Band bottom of a centred rectangular array of dots and antidots with plane group c2mm

A particle in the infinite continuum has H = −∇²/(4π²) + V. The cell is spanned by perpendicular vectors of lengths 1 and 1.25, with the extra translation (1/2, 1/2). With centres in fractional coordinates, V = 15 in a disc of radius 0.07 centred at (0, 1/2); V = −15 in discs of radius 0.14 centred at (1/4, 1/4) and (1/4, 3/4); and V = 0 elsewhere. Bound its least energy E₀.

Bounds are rounded outwards (lower ones down, upper ones up), and each term in a sum's upper bound is rounded up. Percentage widths come from the printed numbers.

The discs fill f = 2×π×0.07²/1.25 ≈ 0.02463 and 4×π×0.14²/1.25 ≈ 0.19704 of the cell. So ⟨V⟩ ≈ −2.5862, its variance is σ² ≈ 43.188, and −15 ≤ E₀ ≤ −2.58. Wave vectors are listed in the reciprocal basis, so exp(2πi G·r) is periodic for integers G = (h, j) with h + j even, and |G|² = h² + 0.64j². The ground state is periodic, and every wave but the constant has kinetic energy t = |G|² ≥ 1.64. Temple's bound fails, since 1.64 − 15 doesn't exceed ⟨V⟩. Capping all those t at 1.64 lowers H to 1.64 + V minus 1.64 times the projector on the constant. So E is a lower bound if 1.64 + V − E is positive, with harmonic mean at least 1.64. At E = −13.72 that mean is 1/(0.02463/30.36 + 0.19704/0.36 + 0.77833/15.36) ≈ 1.670.

The Fourier coefficients are V(G) = Σ V f F S, where F = 2J₁(x)/x at x = 2π|G| × radius, and S is the mean of exp(−2πi G·r) over the centres. Let w sum |V(G)|² over a set of equivalent G, so that by Parseval the w total σ². Off the constant, H ≥ t − 15, so by the Schur complement any E below −13.36 with Σ w/(t − 15 − E) ≤ ⟨V⟩ − E is a lower bound. Try E = −14.52, with F and w calculated from unrounded values:

G | count | t | x | F | S | w | w/(t − 0.48) ≤
(1, 1) | 4 | 1.64 | 0.56, 1.13 | 0.961, 0.850 | −1, 0 | 0.504 | 0.435
(0, 2) | 2 | 2.56 | 0.70, 1.41 | 0.939, 0.772 | 1, −1 | 13.82 | 6.645
(2, 0) | 2 | 4 | 0.88, 1.76 | 0.906, 0.660 | 1, −1 | 10.445 | 2.968
(2, 2) | 4 | 6.56 | 1.13, 2.25 | 0.850, 0.486 | 1, 1 | 5.050 | 0.831
(1, 3) | 4 | 6.76 | 1.14, 2.29 | 0.845, 0.474 | −1, 0 | 0.390 | 0.063
(3, 1) | 4 | 9.64 | 1.37, 2.73 | 0.784, 0.316 | −1, 0 | 0.336 | 0.037
(0, 4) | 2 | 10.24 | 1.41, 2.81 | 0.772, 0.288 | 1, 1 | 0.638 | 0.066
(2, 4) | 4 | 14.24 | 1.66, 3.32 | 0.693, 0.128 | 1, −1 | 1.61 | 0.118

The remaining 10.395, or 24% of σ², has t ≥ 14.76 and adds at most 0.728. The total, 11.891, is under ⟨V⟩ − E ≥ 11.933, so E₀ ≥ −14.52, which is worse than −13.72.

Now keep all waves below t = Λ, and write [g] for a function's matrix in them. Schur's bound subtracts ([V²] − [V]²)/(Λ − 15 − E) from [V]. Capping the kinetic energy at Λ replaces [V] by [1/(Λ + V − E)]⁻¹ − Λ + E, since a positive g is at least [1/g]⁻¹. Either way, E is a lower bound if t plus that matrix has no eigenvalue below E.

waves | Λ | Ritz (upper) | Schur | capped | width/(⟨V⟩ − E₀) | time
1 | 1.64 | −2.58 | −16.48 | −13.72 | 138% | 3 ms
9 | 6.56 | −7.23 | −15.67 | −11.64 | 55% | 6 ms
23 | 14.2 | −10.13 | −12.05 | −11.02 | 11% | 7 ms
67 | 36 | −10.57 | −10.82 | −10.76 | 2.4% | 10 ms
199 | 102 | −10.647 | −10.686 | −10.682 | 0.43% | 62 ms
593 | 306 | −10.6578 | −10.6647 | −10.6645 | 0.083% | 0.6 s

So −10.6645 ≤ E₀ ≤ −10.6578. From 67 waves on, the width falls about as Λ^−1.6. The Ritz state has kinetic energy 3.2, and 0.00025% and 92% of its weight in the two sets of discs, which fill 2.5% and 20%.

Second-order perturbation theory has Σw/t ≈ 0.307 + 5.398 + 2.611 + 0.770 + 0.058 + 0.035 + 0.062 + 0.113, plus at most 0.705. Its energy, in [−12.65, −11.94], is provably too low.

At other strengths:

V scaled by | ⟨V⟩ | capped, one wave | E₀ from 199 waves
−1 | 2.59 | −13.41 | [−4.74, −4.61]
0.25 | −0.65 | −2.58 | [−1.388, −1.384]
1 | −2.59 | −13.72 | [−10.682, −10.647]
4 | −10.34 | −58.70 | [−54.45, −54.26]